(s + p)⊗t₁ᵤ pseudo-Jahn–Teller model: lowest level of a sector

A level |s⟩ (σz = −1) and three degenerate levels |i⟩ (σz = +1) are mixed by three degenerate vibrations aᵢ. Their number of quanta, N = Σaᵢ†aᵢ, has no cut-off, and in units of one quantum
H = N + 1.5σz + 0.2Σᵢ(|s⟩⟨i| + |i⟩⟨s|)(aᵢ + aᵢ†).
Enclose the lowest energy E among the states that H connects to |s⟩ with no quanta.

Bounds and percentage ranges are rounded outwards (lower ends down, upper ends up). Gaps, misses and percentage errors come from the printed numbers.

Rotations and reflections leave one state for each N: (Σaᵢ†²)ʲ on the starting state for N = 2j, and Σaᵢ†|i⟩⟨s| on that for N = 2j+1. Raising an |s⟩ state gives Σaᵢaᵢ† = N + 3 as the squared norm, and lowering it gives N. In this chain d(n) = ⟨n|H|n⟩ and β(n) = ⟨n−1|H|n⟩², counting sites from 0.
d(2j) = 2j − 1.5, β(2j) = 0.04(2j).
d(2j+1) = (2j+1) + 1.5 = 2j + 2.5, β(2j+1) = 0.04(2j+3).
Thus d = −1.5, 2.5, 0.5, 4.5, 2.5, 6.5, 4.5, 8.5, … and β = 0, 0.12, 0.08, 0.2, 0.16, 0.28, 0.24, 0.36, ….

For any weight q > 0, a link can lower the energy by at most qψ(n)² + (β/q)ψ(n−1)², by a completed square. So H ≥ diag R, with R(n) = d(n) − q(n) − β(n+1)/q(n+1) and q(0) = 0. The weights q(2j) = 2j and q(2j+1) = 2j+3 give
R(2j) = 2j − 1.5 − 2j − 0.04 = −1.54,
R(2j+1) = 2j + 2.5 − (2j+3) − 0.04 = −0.54.
So R = −1.54, −0.54, −1.54, −0.54, −1.54, … and E ≥ R(0) = −1.54.

Now keep sites 0 to 3 exact. For the tail, q(2j) = 0.8(2j) and q(2j+1) = 0.8(2j+3) give
R(2j) = 2j − 1.5 − 0.8(2j) − 0.05 = 0.4j − 1.55,
R(2j+1) = 2j + 2.5 − 0.8(2j+3) − 0.05 = 0.4j + 0.05.
Beyond site 3, R(n) ≥ R(4) = −0.75 ≥ x = −1.5302, so there the pivots of H − x, eliminated inwards by p(n) = d(n) − x − β(n+1)/p(n+1), are at least q(n). From q(4) = 3.2, rounding down:
p(3): 6.0302 − 0.16/3.2 → 5.9802
p(2): 2.0302 − 0.2/5.9802 → 1.9967
p(1): 4.0302 − 0.08/1.9967 → 3.9901
p(0): 0.0302 − 0.12/3.9901 → 0.0001
All are positive, so E ≥ −1.5302. The state ψ = (100, −9, 1) has Σψ² = 10082 and Σdψ² = −15000 + 202.5 + 0.5 = −14797, and the links subtract 2(900√0.12 + 9√0.08) ≥ 628.6, so ⟨H⟩ ≤ (−14797 − 628.6)/10082 ≤ −1.53.

The coupling lowers the level by S = d(0) − E ≈ 0.0301. Each row is a separate certificate, whose pivots keep more digits than the worked ones.
last site kept | lower (pivots) | upper (chain cut there) | gap/S | time
1 | −1.53015 | −1.52977 | 0.013 | 3 ms
2 | −1.5300777 | −1.5300701 | 2.5e-4 | 3 ms
3 | −1.530075131 | −1.530075088 | 1.4e-6 | 3 ms

The bound −1.54 misses by 33% of S, of which 75% is ⟨R⟩ − R(0) and 25% the dropped squares. Uncertified, ⟨N⟩ ≈ 0.00778 and ⟨σz⟩ ≈ −0.985.

Second-order perturbation theory about site 0 gives −1.5 − 0.12/4 ≈ −1.530000, which is too high by 0.25% of S. Fourth order adds (0.12/4²)(0.12/4 − 0.08/2) ≈ −0.000075, and the sum, −1.530075, is too high by 2.9e-4% to 4.4e-4% of S.

With the couplings scaled by λ, new round weights, and the miss and S taken from each row's upper bound:
λ | bound from the least R | E | its miss/S
0.25 | −1.502500 | [−1.501876, −1.501875] | 33%
0.5 | −1.51000 | [−1.50751, −1.50750] | 33%
1.5 | −1.5900 | [−1.5679, −1.5678] | 33%
2 | −1.6600 | [−1.6213, −1.6212] | 32%
3 | −1.8600 | [−1.7762, −1.7761] | 30%